Partition function of an Ising ferromagnet on a small-world ring

Spins σ = ±1 on sites a to l have H = −ΣJσσ′ over 17 bonds.
J = 1: bc, bf, cd, cj, de, dg, ef, ei, ek, gh
J = 2: ab, al, hi, ij, kl
J = 3: fg, jk
Bound ln Z at kT = 4.

Bounds are rounded outwards (lower ones down, upper ones up), and the gaps between them come from the printed numbers.

As a trial state, keep only the tree ab, al, cj, de, ef, ei, fg, hi, ij, jk, kl. Correlations multiply along it, with t₁ = tanh(1/4) = 0.2449, t₂ = tanh(1/2) = 0.4621 and t₃ = tanh(3/4) = 0.6351, so the other bonds' J⟨σσ⟩ are: bc via alkj, t₁t₂³t₃; bf via alkjie, t₁²t₂⁴t₃; cd via jie, t₁³t₂; dg via ef, t₁²t₃; ek via ij, t₁t₂t₃; gh via fei, t₁²t₂t₃. Gibbs–Bogoliubov adds (t₁²t₃ + t₁t₂t₃ + t₁³t₂ + t₁²t₂t₃ + t₁t₂³t₃ + t₁²t₂⁴t₃)/T to 12 ln 2 + 5 ln cosh(1/2) + 4 ln cosh(1/4) + 2 ln cosh(3/4), so ln Z ≥ 9.596. Retuning the tree's correlations gives 9.608, with ei moving most, to 0.36.

If a random tree contains each bond with probability ρ, then H is the mean of tree models with couplings J/ρ, and convexity bounds ln Z from above. With the two trees
ab, al, cd, de, ef, ei, fg, gh, ij, jk, kl
al, bc, bf, cj, dg, ek, fg, hi, ij, jk, kl
equally likely, ln Z ≤ 12 ln 2 + ln cosh(1) + 8 ln cosh(1/2) + 2 ln cosh(3/4) ≤ 10.229. Weighting all spanning trees by Π|J| makes ρ = |J| times the effective resistance: it runs from about 0.48 on ei to about 0.82 on fg. The unrounded values give 10.236.

Any n sites can hold Σρ ≤ n − 1, and within that limit the best ρ evens out |J|/ρ. Taking the densest part each time, and then contracting it, gives fg, with Σ|J| = 3 for one tree bond; then jk, with Σ|J| = 3 for one tree bond; then the rest, with Σ|J| = 20 for nine tree bonds. So ln Z ≤ 12 ln 2 + 2 ln cosh(3/4) + 9 ln cosh(5/9) ≤ 10.158, whatever the signs.

Splitting Z by the relative signs of some spins merges them into one, which feels the sum of their fields. Each line bounds one branch's ln Z with its own best ρ, after any constant ΣJσσ′/T among the merged spins.
i = k: field 2e + 2h + 5j + 2l; 11 ln 2 + ln cosh(5/4) + ln cosh(3/4) + 8 ln cosh(9/16) ≤ 9.723
i = −k: field 2h − j − 2l; 11 ln 2 + ln cosh(3/4) + 5 ln cosh(1/2) + 4 ln cosh(7/16) ≤ 8.855
i = k = h: field 2e + g + 5j + 2l; 1/2 + 10 ln 2 + ln cosh(5/4) + ln cosh(3/4) + 7 ln cosh(4/7) ≤ 9.4111
i = k = −h: field 2e − g + 5j + 2l; −1/2 + 10 ln 2 + ln cosh(5/4) + ln cosh(3/4) + 7 ln cosh(4/7) ≤ 8.4111
i = −k = h: field g − j − 2l; 1/2 + 10 ln 2 + ln cosh(3/4) + 4 ln cosh(1/2) + 4 ln cosh(7/16) ≤ 8.5414
i = −k = −h: field −g − j − 2l; −1/2 + 10 ln 2 + ln cosh(3/4) + 4 ln cosh(1/2) + 4 ln cosh(7/16) ≤ 7.5414
The table sums Z over these branches and those of further splits, giving each its own retuned tree for the lower bound. The spins are picked greedily for the upper bound, in an untimed search. Gaps are relative to ln Z − 12 ln 2, which by enumeration is 1.478.
spins merged | ln Z ≥ | ln Z ≤ | gap | time
ik | 9.650 | 10.074 | 29% | 0.1 s
ikh | 9.654 | 10.075 | 28% | 0.2 s
ikhd | 9.711 | 10.027 | 21% | 0.3 s
ikhdj | 9.730 | 9.948 | 15% | 0.5 s
ikhdjf | 9.748 | 9.936 | 13% | 0.8 s
ikhdjfa | 9.785 | 9.838 | 3.6% | 0.7 s
ikhdjfab | 9.795 | 9.796 | 0.068% | 0.2 s

Of two rings of 4 bonds, none is frustrated; of six rings of 5 bonds, none is frustrated. Enumeration gives the levels −26 (×2), −20 (×6), −18 (×20), −16 (×22), … and ln Z = 9.796. Bethe's choice ρ = 1 gives 9.744, which the bounds already show to be too low. At other temperatures, without branching, ln Z is bounded as follows.
T | tree ≥ | exact | reweighted ≤
16 | 8.39 | 8.41 | 8.44
8 | 8.64 | 8.69 | 8.80
2 | 13.98 | 14.16 | 14.72
1 | 26.70 | 26.70 | 26.81